How low can the lattice energy of rigid-ion TiPBr be, over all crystal structures?

Ions are modelled as classical hard spheres with central point charges: Ti⁴⁺ of radius 0.6 Å, P³⁻ of radius 2.1 Å and Br⁻ of radius 1.95 Å. Two ions that don't overlap have the energy Z_i Z_j/r, with r in Å, so the unit is e²/(4πε₀ Å), about 14.4 eV. The radii only define a model, which needn't reproduce a real compound. Bound E₀, the infimum of the Ewald energy per formula unit over all periodic arrangements with the composition TiPBr, at any density and with any cell.

Bounds are rounded outwards (lower ones down, upper ones up). Gaps come from the printed bounds.

Onsager spreads each charge over its ion's surface. By Newton's theorem no pair energy changes, and the total with the self-energies Z²/(2R) is a nonnegative field energy. So E₀ ≥ −(16/0.6 + 9/2.1 + 1/1.95)/2 ≈ −(26.6667 + 4.2857 + 0.5128)/2 ≥ −15.74. Shells of like sign may overlap, since that only lowers their repulsion. So the cations' shells can grow by δ if the anions' shrink by δ. The best δ solves 16/(0.6 + δ)² = 9/(2.1 − δ)² + 1/(1.95 − δ)², and δ = 0.9 gives E₀ ≥ −(16/1.5 + 9/1.2 + 1/1.05)/2 ≈ −(10.6667 + 7.5 + 0.9524)/2 ≥ −9.56.

The contact distances are Ti–Ti 1.2, Ti–P 2.7, Ti–Br 2.55, P–P 4.2, P–Br 4.05, Br–Br 3.9, and the radius ratios are 0.29 and 0.31. Each structure type (or its antitype) below has its free parameters tuned within a range and is shrunk until ions touch. Only the nearest shells are listed.
type | P around Ti | Br around Ti | touching, to 0.5% | volume (Å³) | E, at most
PbFCl (c/a = 1.4) | 4 at 3.08, 8 at 6.69 | 1 at 3.59, 4 at 4.62 | P–P, P–Br | 147 | −6.64
half-Heusler | 4 at 3.51, 12 at 6.72 | 4 at 3.51, 12 at 6.72 | P–Br | 133 | −6.17
The first is P4/nmm (origin choice 1) with a = 5.940 and c/a = 1.4, Ti at (0, 1/2, 0.1), P at (0, 0, 0), Br at (0, 1/2, 0.668).
The PbFCl type lies 2.92 above the better smearing bound. No shells overlap in it, so all of that is field energy.

More generally, replace each pair energy by a smooth h_ij(r) that is no larger beyond contact. If the matrix of Fourier transforms ĥ_ij(k) is positive semidefinite, the sum of h over all pairs and self-pairs is a sum of squares over k, so E₀ ≥ −[h_TiTi(0) + h_PP(0) + h_BrBr(0)]/2. A semidefinite program takes h_ij as a Gaussian-smoothed pair energy plus a polynomial in r² times a Gaussian, and interval arithmetic verifies it. Its dual is the relaxed optimum, a set of neighbour shells (uncertified, and counted only above 0.02 neighbours) that no crystal need have. Gaps are relative to the best lattice energy found.
method | P touching Ti | Br touching Ti | h_TiTi(0), h_PP(0), h_BrBr(0) | lower bound | gap | seconds (per Gaussian width)
ionic radii | – | – | 26.667, 4.286, 0.513 | −15.74 | 137% | –
shifted radii | – | – | 10.667, 7.500, 0.952 | −9.56 | 44% | –
degree 3 | 4.19 | 1.45 | 7.657, 7.560, 0.952 | −8.09 | 22% | 0.7
degree 7 | 3.75 | 1.33 | 7.683, 7.130, 0.899 | −7.86 | 18% | 1.2
degree 15 | 3.7 | 1.32 | 7.657, 7.118, 0.898 | −7.84 | 18% | 1.0
degree 23 | 3.7 | 1.32 | 7.657, 7.117, 0.898 | −7.84 | 18% | 2.5
So −7.84 ≤ E₀ ≤ −6.64.

nearest shells | relaxed optimum | PbFCl type
Ti around Ti | 10.3 at 4.76, 3.76 at 5.79 | 4 at 4.52, 4 at 5.94
P around Ti | 3.7 at 2.70, 13.1 at 5.38 | 4 at 3.08, 8 at 6.69
Br around Ti | 1.32 at 2.55, 4.9 at 5.22 | 1 at 3.59, 4 at 4.62
P around P | 11 at 4.20, 9.99 at 6.37 | 4 at 4.20, 4 at 5.94
Br around P | 4.74 at 4.05, 3.24 at 6.20 | 4 at 4.05, 4 at 6.30
Br around Br | 2.56 at 6.04, 13.5 at 9.28 | 4 at 5.04, 4 at 5.94
Without the hard cores between like charges, the bound falls to −8.55, and the optimum has P–P pairs at 3.18 and P–Br pairs at 2.97.